When do the charges 9 and −10 bind the state (0,0,0)?

An electron in ℝ³ has H = −½Δ − 9/r_A + 10/r_B in atomic units, with A and B fixed R apart. In ξ = (r_A+r_B)/R and η = (r_B−r_A)/R, that state has axial angular momentum m = 0, no node in ξ and no node in η. We enclose the critical distance R* beyond which its energy E is negative.

Bounds are rounded outwards (lower ones down, upper ones up). Gaps and percentages come from the printed bounds, and the last table's shares are rounded down.

Far apart it is A's n = 1 parabolic state with n₁ = 0 and n₂ = 0, and E ≈ −81/2 + 10/R, whose first two terms cancel at R = 20/81. By scaling, a level once bound stays so as R grows. At zero energy, 2r_Ar_B·H splits into X = −∂(ξ²−1)∂ + Rξ and Y = −∂(1−η²)∂ − 19Rη. The state is bound exactly when X's lowest eigenvalue α and Y's lowest β have α + β < 0.
Put κ² = 2R and x = κ(ξ−1). Expand in Laguerre functions, f = e^(−x/2) Σ cₖLₖ(x). X is the diagonal κ(2k+1) + κ²/2 + ¼, plus D†D with D = x d/dx + ½. D†D is a sum of squares, Σ ¼[k·cₖ₋₁ − (k+1)cₖ₊₁]². On series Σ (2l+1)uₗPₗ(η) of Legendre polynomials, Y has the form Σ [(2l+1)(l²+l−19R)uₗ² + 19R(l+1)(uₗ−uₗ₊₁)²]. Dropping squares lowers every eigenvalue, setting coefficients to zero raises it, and the negative pivots of Gaussian elimination count a form's negative eigenvalues. Forms are shown rounded, but their pivots come from the exact ones.

Take κ = 0.57, so R = 0.16245, and drop the squares that reach k ≥ 6 or l ≥ 4. X − 1.15 leaves a tail ≥ 6.67 and
−0.1676c₀² + 0.9725c₁² + 2.112c₂² + 3.252c₃² + 4.392c₄² + 5.532c₅² + 0.25c₁² + 0.25(c₀ − 2c₂)² + 0.25(2c₁ − 3c₃)² + 0.25(3c₂ − 4c₄)² + 0.25(4c₃ − 5c₅)²,
with the pivots 0.0825 (c₀), 2.22 (c₁), 2.33 (c₂), 8.49 (c₃), 4.53 (c₄), 8.84 (c₅), so α ≥ 1.15. Y + 1.15 leaves a tail ≥ 18.0 and this matrix:
l | diagonal | to l+1 | pivot
0 | 1.15 | −3.087 | 1.15
1 | 9.45 | −6.173 | 1.17
2 | 35.75 | −9.260 | 3.06
3 | 79.70 | – | 51.7
With no negative pivot, β ≥ −1.15, so R* ≥ 0.16245.

Take κ = 0.59, so R = 0.17405, and zero the coefficients with k ≥ 6 or l ≥ 4. X − 1.25 leaves the form
−0.2360c₀² + 0.9441c₁² + 2.124c₂² + 3.304c₃² + 4.484c₄² + 5.664c₅² + 0.25c₁² + 0.25(c₀ − 2c₂)² + 0.25(2c₁ − 3c₃)² + 0.25(3c₂ − 4c₄)² + 0.25(4c₃ − 5c₅)² + 0.25(5c₄)² + 0.25(6c₅)²,
with the pivots 0.0141 (c₀), 2.19 (c₁), −12.4 (c₂), 8.53 (c₃), 15.5 (c₄), 18.0 (c₅), so α < 1.25. Y + 1.25 leaves this matrix:
l | diagonal | to l+1 | pivot
0 | 1.25 | −3.307 | 1.25
1 | 9.75 | −6.614 | 1.00
2 | 36.25 | −9.921 | −7.44
3 | 92.75 | – | 106
With one negative pivot, β < −1.25, so R* < 0.17405.

With R tuned, longer cuts close in on R*:
Laguerre terms | Legendre terms | R* ≥ | R* < | gap/R* | time
2 | 2 | 0.100 | 0.190 | 54% | 3 ms
3 | 3 | 0.1597 | 0.1679 | 4.9% | 4 ms
4 | 4 | 0.1634 | 0.1675 | 2.5% | 5 ms
6 | 4 | 0.16607 | 0.16679 | 0.43% | 6 ms
9 | 4 | 0.166534 | 0.166629 | 0.057% | 8 ms
13 | 5 | 0.1666124 | 0.1666160 | 0.0022% | 10 ms
19 | 5 | 0.16661446 | 0.16661493 | 0.00028% | 20 ms
28 | 6 | 0.166614855 | 0.166614862 | 4.2×10⁻⁶% | 30 ms
The estimate 20/81 was 48% too large.

Past 0.167, separation at E < 0 encloses the energy:
R | E | share of −81/2, at least | large-R series
0.18 | [−0.760, −0.759] | 1.8% | 15.1
0.22 | [−3.90, −3.89] | 9.6% | 4.95
0.27 | [−8.13, −8.12] | 20% | −3.46
0.33 | [−12.6, −12.5] | 30% | −10.2
0.5 | [−21.1, −21.0] | 51% | −20.5
0.83 | [−28.6, −28.5] | 70% | −28.5